Smearing bounds for an electron gas in three bands

Point charges Z fill space on a rigid background of charge density −3/(4πr_s³), with Coulomb forces, in Hartree units. We bound the ground-state energy per particle, ε, at r_s = 0.5, 1.5, 15 and 100.

Species | Fixed share | Z | Principal masses | Statistics
A | 0.1 | 1 | 1, 1, 2 | Fermi, six flavours
B | 0.6 | 1 | 2, 2, 10 | Fermi, two flavours
C | 0.3 | 1 | 3 | Fermi, twelve flavours

Bounds are rounded outwards (lower ones down, upper ones up), and each species' trial energy is rounded up. Gaps come from the printed numbers.

Following Lieb and Narnhofer, smear each charge over a radius R, with a share Q(y) of it within yR. By Newton's theorem that lowers the repulsion, and with the self-energies Z²α/R added the electrostatic energy is positive. Here α = (1 + ∫₀¹Q²/y² dy)/2. The background costs ZβR²/(2r_s³) more, with β = ∫₀¹y² dQ. The best R = r_s∛(Zα/β) bounds the potential energy by −cZ^(5/3)/r_s, where c = (3/2)∛(α²β).

(a) The density ∝ y(1 + y³)(1 − y) has Q = (70/19)y⁴ − (56/19)y⁵ + (40/19)y⁷ − (35/19)y⁸, so Q²/y² = (4900/361)y⁶ − (7840/361)y⁷ + (3136/361)y⁸ + (5600/361)y⁹ − (9380/361)y¹⁰ + (3920/361)y¹¹ + (1600/361)y¹² − (2800/361)y¹³ + (1225/361)y¹⁴. Then 2α = 1 + 700/361 − 980/361 + 3136/3249 + 560/361 − 9380/3971 + 980/1083 + 1600/4693 − 200/361 + 245/1083 = 602480/464607, and β = 140/57 − 40/19 + 280/171 − 28/19 = 88/171. So ∛(α/β) = 1.080 and c ≤ 0.9005.

(b) The density ∝ y(1 + 4y)(1 − y⁶) has Q = (55/129)y⁴ + (176/129)y⁵ − (22/129)y¹⁰ − (80/129)y¹¹, so Q²/y² = (3025/16641)y⁶ + (19360/16641)y⁷ + (30976/16641)y⁸ − (2420/16641)y¹² − (16544/16641)y¹³ − (28160/16641)y¹⁴ + (484/16641)y¹⁸ + (3520/16641)y¹⁹ + (6400/16641)y²⁰. Then 2α = 1 + 3025/116487 + 2420/16641 + 30976/149769 − 2420/216333 − 8272/116487 − 5632/49923 + 484/316179 + 176/16641 + 6400/349461 = 314269252/258950601, and β = 110/387 + 880/903 − 55/387 − 880/1677 = 20845/35217. So ∛(α/β) = 1.008 and c ≤ 0.9028.

(c) The density ∝ y(1 + 5y²)(1 − y²)² has Q = 2y⁴ + 4y⁶ − 9y⁸ + 4y¹⁰, so Q²/y² = 4y⁶ + 16y⁸ − 20y¹⁰ − 56y¹² + 113y¹⁴ − 72y¹⁶ + 16y¹⁸. Then 2α = 1 + 4/7 + 16/9 − 20/11 − 56/13 + 113/15 − 72/17 + 16/19 = 19837952/14549535, and β = 4/3 + 3 − 36/5 + 10/3 = 7/15. So ∛(α/β) = 1.135 and c ≤ 0.9013.

The uniform ball has α = β = 3/5 and c = 9/10, the best of these. Ideal Fermi seas, with the masses' geometric mean, bound the kinetic energy by (0.1 × 0.090835 + 0.6 × 0.22984 + 0.3 × 0.049988)/r_s² = 0.16198/r_s². From above, fermions take the best of a Fermi sea, a polarized one and a polarized determinant of Gaussians on a bcc lattice. The species are either mixed but independent, or apart in neutral domains, and the table has each one's energy per particle.

r_s | 0.5 | 1.5 | 15 | 100
ε ≥, (a) | −1.154 | −0.5284 | −0.05932 | −0.008989
ε ≥, (b) | −1.158 | −0.5299 | −0.05947 | −0.009012
ε ≥, (c) | −1.155 | −0.5289 | −0.05937 | −0.008997
ε ≥, uniform balls | −1.153 | −0.5281 | −0.05929 | −0.008984
A mixed | 0.072 (sea) | −0.0569 (sea) | −0.02026 (crystal) | −0.003725 (crystal)
B mixed | 0.188 (sea) | −0.1450 (polarized) | −0.03825 (crystal) | −0.006851 (crystal)
C mixed | −0.137 (sea) | −0.1411 (polarized) | −0.03181 (crystal) | −0.005522 (crystal)
ε ≤, mixed | 0.079 | −0.1350 | −0.03451 | −0.006139
A apart | 1.058 (sea) | −0.0221 (sea) | −0.03623 (crystal) | −0.007588 (crystal)
B apart | 0.425 (sea) | −0.1455 (sea) | −0.04409 (crystal) | −0.008049 (crystal)
C apart | −0.058 (sea) | −0.1249 (polarized) | −0.04482 (crystal) | −0.008089 (crystal)
ε ≤, apart | 0.344 | −0.1269 | −0.04352 | −0.008014
best gap/(0.9/r_s) | 68% | 66% | 26% | 11%